Ground-state bootstrap of a loop of three Josephson junctions

Superconducting islands 1 and 2 and the ground, 0, are joined by the junctions 1–0 (area 0.5, two pairs at a time), 1–2 and 2–0 (area 2, two pairs at a time). A junction of the default area, 1, has capacitance C and Josephson energy 2, in units of e²/2C. A further capacitance C joins 1–2. H = 4nᵀc⁻¹n + V, where c is the capacitance matrix in units of C, nⱼ = −i ∂/∂φⱼ counts Cooper pairs, with no cut-off, and
  V = −cos 2φ₁ − 2 cos(φ₁ − φ₂) − 4 cos 2φ₂.
Bound the ground energy E₀ on both sides.

Bounds are rounded outwards (lower ones down, upper ones up). Gaps and growth factors come from the printed numbers.

Here c = [2.5, −2; −2, 4], so the charging energy is (8n₁² + 8n₁n₂ + 5n₂²)/3. The ground state is invariant under (φ₁, φ₂) → (−φ₁, −φ₂) and (φ₁, φ₂) → (φ₁ + π, φ₂ + π). For an angle θ, write i[H, θ] = 2κm with [θ, m] = i, and V′ = i[m, V]. The stationarity of m sin tθ is the recursion 2κt⟨m cos tθ m⟩ = ⟨V′ sin tθ⟩ − ½κt³⟨cos tθ⟩. For instance, at t = 1:
  θ = 2φ₁: κ = 32/3, m = 0.5n₁ + 0.25n₂, V′ = sin 2φ₁ + 0.5 sin(φ₁ − φ₂) + 2 sin 2φ₂
    ⟨m cos θ m⟩ = (6 − 64⟨cos 2φ₁⟩ + 3⟨cos(φ₁ + φ₂)⟩ − 6⟨cos 4φ₁⟩ − 3⟨cos(3φ₁ − φ₂)⟩ − 12⟨cos(2φ₁ + 2φ₂)⟩ + 12⟨cos(2φ₁ − 2φ₂)⟩)/256
  θ = φ₁ − φ₂: κ = 5/3, m = 0.8n₁ − 0.2n₂, V′ = 1.6 sin 2φ₁ + 2 sin(φ₁ − φ₂) − 1.6 sin 2φ₂
    ⟨m cos θ m⟩ = 0.3 + 0.48⟨cos(φ₁ + φ₂)⟩ − 0.25⟨cos(φ₁ − φ₂)⟩ − 0.24⟨cos(3φ₁ − φ₂)⟩ − 0.3⟨cos(2φ₁ − 2φ₂)⟩ − 0.24⟨cos(φ₁ − 3φ₂)⟩
  θ = 2φ₂: κ = 20/3, m = 0.4n₁ + 0.5n₂, V′ = 0.8 sin 2φ₁ − 0.2 sin(φ₁ − φ₂) + 4 sin 2φ₂
    ⟨m cos θ m⟩ = (60 + 3⟨cos(φ₁ + φ₂)⟩ − 100⟨cos 2φ₂⟩ − 12⟨cos(2φ₁ + 2φ₂)⟩ + 12⟨cos(2φ₁ − 2φ₂)⟩ − 3⟨cos(φ₁ − 3φ₂)⟩ − 60⟨cos 4φ₂⟩)/400

For a real periodic F, H is the local energy ε = (H exp F)/exp F plus a positive form in the operators ∂ⱼ − ∂ⱼF. Take
  F = 0.08 cos 2φ₁ + 0.65 cos(φ₁ − φ₂) + 0.4 cos 2φ₂
  ∂₁F = −0.16 sin 2φ₁ − 0.65 sin(φ₁ − φ₂)
  ∂₂F = 0.65 sin(φ₁ − φ₂) − 0.8 sin 2φ₂
  ε = (−55173 − 8800 cos 2φ₁ − 18720 cos(φ₁ + φ₂) − 55000 cos(φ₁ − φ₂) − 80000 cos 2φ₂ + 2048 cos 4φ₁ + 8320 cos(3φ₁ − φ₂) + 10240 cos(2φ₁ + 2φ₂) + 10885 cos(2φ₁ − 2φ₂) + 10400 cos(φ₁ − 3φ₂) + 32000 cos 4φ₂)/60000
A sum of squares proves ε ≥ −2.8, so E₀ ≥ −2.8. With more harmonics,
  F = 0.05 cos 2φ₁ + 0.05 cos(φ₁ + φ₂) + 0.95 cos(φ₁ − φ₂) + 0.45 cos 2φ₂ − 0.05 cos(2φ₁ − 2φ₂) − 0.02 cos 4φ₂
  ε = (−17554 − 4670 cos 2φ₁ − 740 cos(φ₁ + φ₂) − 4960 cos(φ₁ − φ₂) − 10970 cos 2φ₂ + 160 cos 4φ₁ + 240 cos(3φ₁ + φ₂) + 1460 cos(3φ₁ − φ₂) + 1513 cos(2φ₁ + 2φ₂) + 3585 cos(2φ₁ − 2φ₂) + 1924 cos(φ₁ + 3φ₂) + 3624 cos(φ₁ − 3φ₂) + 1700 cos 4φ₂ − 160 cos(4φ₁ − 2φ₂) − 1900 cos(3φ₁ − 3φ₂) − 128 cos(2φ₁ + 4φ₂) − 232 cos(2φ₁ − 4φ₂) − 144 cos(φ₁ + 5φ₂) − 304 cos(φ₁ − 5φ₂) − 1440 cos 6φ₂ + 100 cos(4φ₁ − 4φ₂) + 32 cos(2φ₁ − 6φ₂) + 64 cos 8φ₂)/12000
Now ε ≥ −2.41, so E₀ ≥ −2.41.

At level L, an operator O combines products of up to L of V's exponentials, and of up to L − 1 with one nⱼ. Every state has ⟨O†O⟩ ≥ 0, and the ground state is stationary and has ⟨O†[H, O]⟩ ≥ 0 too. The least and greatest ⟨H⟩ that they allow bound E₀, by exactly checked semidefinite duals. The gap is from the lower bound to the best trial energy, relative to the energy gained from V, −E₀ ≈ 2.07.

L | operators | lower, from ⟨O†O⟩ alone | lower | upper | gap | seconds
1 | 9 | −2.61 | −2.38 | none | 0.15 | 0.08
2 | 35 | −2.118 | −2.0778 | −0.22 | 0.0014 | 0.5
3 | 85 | −2.0779 | −2.0749983 | −1.23 | 6.3×10⁻⁷ | 9

Trial states give E₀ ≤ −1.48 (a product state) and E₀ ≤ −2.0749970 (all |nⱼ| ≤ 15). The bootstrap's upper bound can't pass about −1.87, the ground energy with n shifted by (0.5, 0), whose commutators are the same. With constraints left out at level 2:

restriction | lower | distance from the best trial energy grows by
only multiples of one term's angle | −2.086 | ×3.9
no product of two exponentials | −2.143 | ×24
no new operator uses 2φ₁ | −2.088 | ×4.6
no new operator uses φ₁ − φ₂ | −2.093 | ×6.4
no new operator uses 2φ₂ | −2.21 | ×48

The constraints bound other means too. The last two columns are uncertified.

mean of | certified at level 2, with ⟨H⟩ ≤ the trial energy | an optimum of ⟨O†O⟩ ≥ 0 at level 1 | product state
cos 2φ₁ | [0.2177, 0.2275] | 0.25 | 0.20
cos(φ₁ − φ₂) | [0.699, 0.721] | 0.76 | 0.48
cos 2φ₂ | [0.485, 0.509] | 0.56 | 0.55
n₁² | [0.360, 0.389] | 0.37 | 0.21
n₁n₂ | [−0.319, −0.293] | −0.29 | 0 within 10⁻⁴
n₂² | [0.797, 0.855] | 0.74 | 0.80

Second-order perturbation theory gives −2.447, which is provably too low. The harmonic approximation min V + ½Σω, with min V ≈ −7 and ω ≈ 4.16, 8, gives −0.92, which is provably too high.